Bounds from concavity in the Hubbard model with exchange on the diamond chain at n = 1

Spin-½ electrons move on an infinite one-dimensional lattice with sites A, B and C in each cell. Each cell's bonds, with the far end's cell offset in brackets, are A–B, A–C, B–A(1), C–A(1). Coordination numbers are 4 for A, and 2 for B and C.

  H = Σ_bonds [−t T_ij + J S_i·S_j] + Σ_sites (U/2) q_i²,

with T_ij = Σ_σ (c†_iσ c_jσ + h.c.), q_i = n_i − 1 and S_i the spin at i. Here t = 1, J = 2 and U = 4. There is n = 1 electron per site, and e is the ground-state energy per site. What do energy bounds at other values of J prove about w = ⟨∂H/∂J⟩ per site, in any ground state at J = 2?

Bounds on e and w are rounded outwards (lower ones down, upper ones up). Gaps come from the printed numbers.

Here w = (4/3)⟨S_i·S_j⟩, averaged over equivalent terms. The ground state at J = 2 is a trial state at any other J, so e(J) ≤ e(2) + (J − 2)w. A lower bound at a larger J therefore limits w from below, and one at a smaller J from above.

Lower bounds come from Anderson's argument. In a symmetry-averaged state equivalent terms have equal means, so one cell of H has the same mean as any cluster operator h with the same total coefficient for each type of term. That mean is at least the lowest level of h over all particle numbers. The equivalent sites are B ~ C. The coefficients are optimized on the sites A0 B0 C0 A1, and then on A0 B0 C0 A1 B1 C1 A2 B2, there with T_ij and S_i·S_j allowed on further pairs, in 20 s a point. Sites are named by position, so B1 is site B of cell 1. Upper bounds are from matrix-product states of bond dimension up to 56. The gap between the two is given relative to the energy that the upper bound gains over uncorrelated sites, filled at random so as to minimize just the on-site terms. These have energy 0.

At J = 2, with sites numbered from 1 as listed, the coefficients on four sites round to
  h = −4(T_12 + T_13 + T_24 + T_34)/4 + 8(S_1·S_2 + S_1·S_3 + S_2·S_4 + S_3·S_4)/4 + 2(q_1² + q_4²)/2 + 4(q_2² + q_3²)/2.
With 0, 1, 2, … electrons the lowest levels are about 6.00, 2.44, −1.46, −3.03, −5.739, −3.03, −1.46, 2.44, 6.00. The proved minimum gives e ≥ −5.7395/3 ≥ −1.9132.

At J = 4, the coefficients on four sites round to
  h = −4(T_12 + T_13 + T_24 + T_34)/4 + 16(S_1·S_2 + S_1·S_3 + S_2·S_4 + S_3·S_4)/4 + 2(q_1² + q_4²)/2 + 4(q_2² + q_3²)/2.
The levels are about 6.00, 2.44, −2.46, −4.59, −9.324, −4.59, −2.46, 2.44, 6.00. The proved minimum gives e ≥ −9.3241/3 ≥ −3.1081.

The table's other lower bounds, including all those on 8 sites, come from separate certificates that are not shown. Unless stated otherwise, what follows uses the better lower bound in each row.
J | lower bound, 4 sites | lower bound, 8 sites | upper bound | gap
0 | −0.8082 | −0.6491 | – | –
0.5 | −1.0728 | −0.8066 | – | –
1 | −1.3459 | −0.9852 | −0.9666 | 1.9%
1.5 | −1.6264 | −1.1780 | – | –
2 | −1.9132 | −1.3806 | −1.3638 | 1.2%
3 | −2.5025 | −1.8057 | – | –
4 | −3.1081 | −2.2484 | −2.2254 | 1.0%
6 | −4.3525 | −3.1645 | – | –
8 | −5.6253 | −4.1034 | – | –

The chords from J = 2 are:
  to 0: w ≤ (−1.3638 + 0.6491)/2 ≤ −0.357
  to 0.5: w ≤ (−1.3638 + 0.8066)/1.5 ≤ −0.371
  to 1: w ≤ (−1.3638 + 0.9852) ≤ −0.378
  to 1.5: w ≤ (−1.3638 + 1.1780)/0.5 ≤ −0.371
  to 3: w ≥ (−1.8057 + 1.3638) ≥ −0.442
  to 4: w ≥ (−2.2484 + 1.3638)/2 ≥ −0.443
  to 6: w ≥ (−3.1645 + 1.3638)/4 ≥ −0.451
  to 8: w ≥ (−4.1034 + 1.3638)/6 ≥ −0.457
So −0.442 ≤ w ≤ −0.378, from J = 3 and 1. The trial state has −0.412 (uncertified). With four sites the range is −0.711 to −0.277. The short chord to 1.5 is not the best, and over so small a step the gap 0.0168 amounts to 0.034 in w.

At J = 1 the best chords go to 2 and 0.5: w ≥ (−1.3806 + 0.9666) ≥ −0.414 and w ≤ (−0.9666 + 0.8066)/0.5 ≤ −0.320, against −0.379 in the trial state.
At J = 4 the best chords go to 8 and 2: w ≥ (−4.1034 + 2.2254)/4 ≥ −0.470 and w ≤ (−2.2254 + 1.3806)/2 ≤ −0.422, against −0.445 in the trial state.
Thus w falls by at least 0.008 from J = 1 to 4. Concavity also fills in the table: e(2.5) is at least the average of −1.3806 and −1.8057, so at least −1.5932, and at most −1.3638 + 0.5 × (−0.378) ≤ −1.5528.